A correlation in the repulsive lattice gas on a three-dimensional net with coordination 2 and 5

The infinite net has sites A, B and C in each cell (x,y,z). The bonds are A–A(0,0,1), A–B, A–C, A–C(−1,0,−1), B–C(0,−1,0), C–C(1,0,0) and their translates, where a bare letter means cell 0. Each site holds n = 0 or 1 particles. The Boltzmann weight has a factor (1/2)^(nᵢnⱼ) for each bond and (3/2)^nᵢ for each site. Bound ⟨nᵢnⱼ⟩ on sites A and B, averaged over the lattice's symmetries, in any periodic Gibbs state.

Bounds are rounded outwards (lower ones down, upper ones up), and the gaps between them come from the printed numbers.

Averaging over lattice symmetries keeps a state Gibbs. In a Gibbs state any finite set of free sites has Boltzmann probabilities given its boundary (the Dobrushin–Lanford–Ruelle equations), but the boundary's distribution is unknown. So any quantity's average lies between its least and greatest conditional mean, and terms that average to zero by symmetry may be added to it first. The tables give these conditional means, with one boundary state for each distinct row of means, and in each ⟨X⟩ is the wanted average.

Let site 0 = B be free, with the boundary 1 = A, 2 = C(0,−1,0). Take X = (n₀n₁ + n₀n₂)/2.
boundary | odds 0:1 | X
00 | 2:3 | 0
01 | 4:3 | 3/14
11 | 8:3 | 3/11
X is least at 00, so ⟨X⟩ ≥ 0. X is greatest at 11, so ⟨X⟩ ≤ 3/11.

Let sites 0 = A and 1 = B be free, with the boundary 2 = A(0,0,1), 3 = A(0,0,−1), 4 = C, 5 = C(−1,0,−1), 6 = C(0,−1,0). Take X = n₀n₁, Y = n₀, V = (n₂ + n₃ + n₄ + n₅ + n₆)/5 and W = n₆. By symmetry ⟨Y⟩ = ⟨V⟩ and ⟨Y⟩ = ⟨W⟩.
boundary | odds 00:01:10:11 | X | Y | V | W | X − (3/19)(Y − V) − (1/26)(Y − W) | X − (3/38)(Y − V) − (3/50)(Y − W)
00000 | 8:12:12:9 | 9/41 | 21/41 | 0 | 0 | 0.119 | 0.14834
00001 | 16:12:24:9 | 9/61 | 33/61 | 1/5 | 1 | 0.11136 | 0.148
00010 | 16:24:12:9 | 9/61 | 21/61 | 1/5 | 0 | 0.112 | 0.115
00011 | 32:24:24:9 | 9/89 | 33/89 | 2/5 | 1 | 0.130 | 0.141
00110 | 32:48:12:9 | 9/101 | 21/101 | 2/5 | 0 | 0.1114 | 0.092
00111 | 64:48:24:9 | 9/145 | 33/145 | 3/5 | 1 | 0.151 | 0.138
01110 | 64:96:12:9 | 9/181 | 21/181 | 3/5 | 0 | 0.122 | 0.081
01111 | 128:96:24:9 | 9/257 | 33/257 | 4/5 | 1 | 0.175 | 0.140
11110 | 128:192:12:9 | 9/341 | 21/341 | 4/5 | 0 | 0.141 | 0.081
11111 | 256:192:24:9 | 9/481 | 33/481 | 1 | 1 | 0.202 | 0.148
X − (3/19)(Y − V) − (1/26)(Y − W) is least at 00001, so ⟨X⟩ ≥ 0.1113. X − (3/38)(Y − V) − (3/50)(Y − W) is greatest at 00000, so ⟨X⟩ ≤ 0.1484.

Using every such identity gives a linear program for the boundary states' probabilities. Each row below adds one set of free sites, which replaces any that it contains. Gaps are relative to |⟨nᵢnⱼ⟩|, which is 0.122 at the last row's midpoint.
region added | unknowns | ⟨nᵢnⱼ⟩ ≥ | ⟨nᵢnⱼ⟩ ≤ | gap | time
each single site | 23 | 0.088 | 0.152 | 52% | 0.01 s
A, B | 20 | 0.111 | 0.149 | 31% | <0.01 s
A, A(0,0,1) | 156 | 0.113 | 0.136 | 19% | 0.03 s
C(−1,0,−1), A | 292 | 0.114 | 0.133 | 16% | 0.08 s
C(0,−1,0), A, B | 348 | 0.1186 | 0.1270 | 6.9% | 0.07 s
A, B, A(0,0,1) | 468 | 0.1186 | 0.1267 | 6.6% | 0.2 s
A, B, A(0,0,1), B(0,0,1) | 348 | 0.1188 | 0.1265 | 6.3% | 0.09 s
C(−1,0,0), A, B, B(−1,1,0), A(0,0,1) | 1,236 | 0.1191 | 0.1254 | 5.2% | 3 s
C(−1,0,0), A, B, B(−1,1,0), A(0,0,1), B(0,0,1) | 1,100 | 0.1191 | 0.1252 | 5.0% | 2 s

In row 7, the range is [0.0330, 0.1880] from one region and its own symmetries alone, [0.1180, 0.1331] with identities between single sites and [0.1187, 0.1267] with those between pairs. The largest shifts, in total variation, that each neighbour alone can cause in a site's distribution sum to as much as 5×6/35 ≈ 0.857, so Dobrushin's criterion proves the Gibbs state unique. With the weight (1/2)^(nᵢnⱼ) changed to w^(nᵢnⱼ), row 7 gives [0.0356, 0.0505] at w = 1/5, [0.0687, 0.0825] at w = 1/3, [0.1808, 0.1832] at w = 2/3 and [0.2424, 0.2428] at w = 4/5.